Do 3pσ and 3dπ cross in LiH³⁺?

An electron in ℝ³ has H = −½Δ − 3/r_A − 1/r_B in atomic units, with A and B fixed R apart. In ξ = (r_A+r_B)/R and η = (r_B−r_A)/R, the level 3pσ has axial angular momentum m = 0, one node in ξ and one node in η, and 3dπ has m = 1, no node in ξ and one node in η (the names are those of the united atom). Are their energies E(R) ever equal?

Bounds are rounded outwards (lower ones down, upper ones up). The column "apart by at least" and the percentage come from the printed bounds.

3pσ starts from charge 4's 3p as −8/9 − (32/135)R². 2sσ and 3pσ never cross, so at large R they end at −9/8 (n = 2 on A) and −1/2 (n = 3 on A), 3pσ with parabolic numbers n₁ = 1, n₂ = 1. There it is about −1/2 − 1/R.
3dπ starts from charge 4's 3d as −8/9 − 0.01693R². 2pπ and 3dπ never cross, so at large R they end at −9/8 (n = 2 on A) and −1/2 (n = 3 on A), 3dπ with parabolic numbers n₁ = 0, n₂ = 1. There it is about −1/2 − 1/R − 3/(2R²).
These series put 3pσ lower at small R and 3dπ lower at large R.

With E = −2p²/R², 2r_Ar_B(H−E) is the sum of X = −∂(ξ²−1)∂ + m²/(ξ²−1) + p²(ξ²−1) − 4Rξ on ξ > 1 and Y = −∂(1−η²)∂ + m²/(1−η²) + p²(1−η²) − 2Rη on |η| < 1. 3pσ pairs X's second eigenvalue α with Y's second β, and 3dπ the lowest with the second. As α + β grows with p and vanishes at the level, a level is above a trial energy exactly when its α + β > 0 there. On Laguerre and Legendre series, X and Y are diagonal plus a sum of squares. Dropping the squares beyond a cut gives exact floors under α and β, and zeroing the coefficients beyond it gives ceilings.
At R = 1.3 and p = 0.88, 3pσ has α ≤ −2.96 and β ≤ 2.84, so α + β ≤ −0.12; 3dπ has α ≥ −6.43 and β ≥ 6.53, so α + β ≥ 0.1. So 3pσ < −2(0.88/1.3)² < 3dπ.
At R = 2 and p = 1.33, 3pσ has α ≥ −3.6 and β ≥ 3.7, so α + β ≥ 0.1; 3dπ has α ≤ −7.37 and β ≤ 7.25, so α + β ≤ −0.12. So 3dπ < −2(1.33/2)² < 3pσ.
Hence they cross between 1.3 and 2. At 2, cuts at N Laguerre and L Legendre terms give:
N | L | 3dπ | 3pσ | apart by at least | time
3 | 3 | [−1.03, −0.89] | [−0.95, −0.85] | overlap | 10 ms
3 | 5 | [−0.8982, −0.8976] | [−0.8704, −0.8692] | 0.0272 | 9 ms
3 | 7 | [−0.8978, −0.8977] | [−0.8693, −0.8692] | 0.0284 | 10 ms

Bisecting [1.3, 2], with cuts that enclose each level to 1/30 of their difference before rounding:
R | 3pσ | 3dπ | lower | N, L (each the larger of the two levels')
1.6 | [−0.9089, −0.9088] | [−0.9039, −0.9037] | 3pσ | 3, 6
1.8 | [−0.890, −0.889] | [−0.902, −0.901] | 3dπ | 3, 6
1.7 | [−0.8990, −0.8989] | [−0.9030, −0.9028] | 3dπ | 3, 6
1.65 | [−0.90396, −0.90393] | [−0.90338, −0.90337] | 3pσ | 4, 6
1.68 | [−0.9010, −0.9009] | [−0.9032, −0.9030] | 3dπ | 3, 6
1.66 | [−0.90296, −0.90294] | [−0.90329, −0.90328] | 3dπ | 4, 7
1.655 | [−0.90345, −0.90344] | [−0.90334, −0.90332] | 3pσ | 4, 7
A crossing lies in [1.655, 1.66], a range of 0.30%. The product RE falls as R grows, by the virial theorem, so the energy there is between 1.66×(−0.90296)/1.655 ≥ −0.9057 and 1.655×(−0.90344)/1.66 ≤ −0.9007, using long cuts for 3pσ's floor at 1.66 and its ceiling at 1.655.

There, uncertified, 3pσ has kinetic energy 0.739, ⟨ξ⟩ = 2.19 and ⟨η⟩ = −0.21 in its eigenfunctions of X and Y, and 3dπ has 0.889, 2.48 and −0.07, so the slopes differ by 0.150/1.66 ≈ 0.090.

Since RE falls, on a stretch [x, y] the difference 3pσ − 3dπ is at least (y × 3pσ's floor at y − x × 3dπ's ceiling at x)/y:
on [3.58, 4], (3.58×0.825 − 4×0.725)/4 ≥ 0.0133;
on [3.22, 3.58], (3.22×0.845 − 3.58×0.747)/3.58 ≥ 0.0130;
on [2.93, 3.22], (2.93×0.86 − 3.22×0.769)/3.22 ≥ 0.0135;
on [2.7, 2.93], (2.7×0.872 − 2.93×0.79)/2.93 ≥ 0.0135;
on [2.52, 2.7], (2.52×0.88 − 2.7×0.807)/2.7 ≥ 0.0143;
on [2.37, 2.52], (2.37×0.886 − 2.52×0.822)/2.52 ≥ 0.0112;
on [2.25, 2.37], (2.25×0.89 − 2.37×0.835)/2.37 ≥ 0.00993;
on [2, 2.005], (2×0.897 − 2.005×0.869)/2.005 ≥ 0.0257.
With 3 more such stretches, not shown, that excludes a crossing from 2 to 4.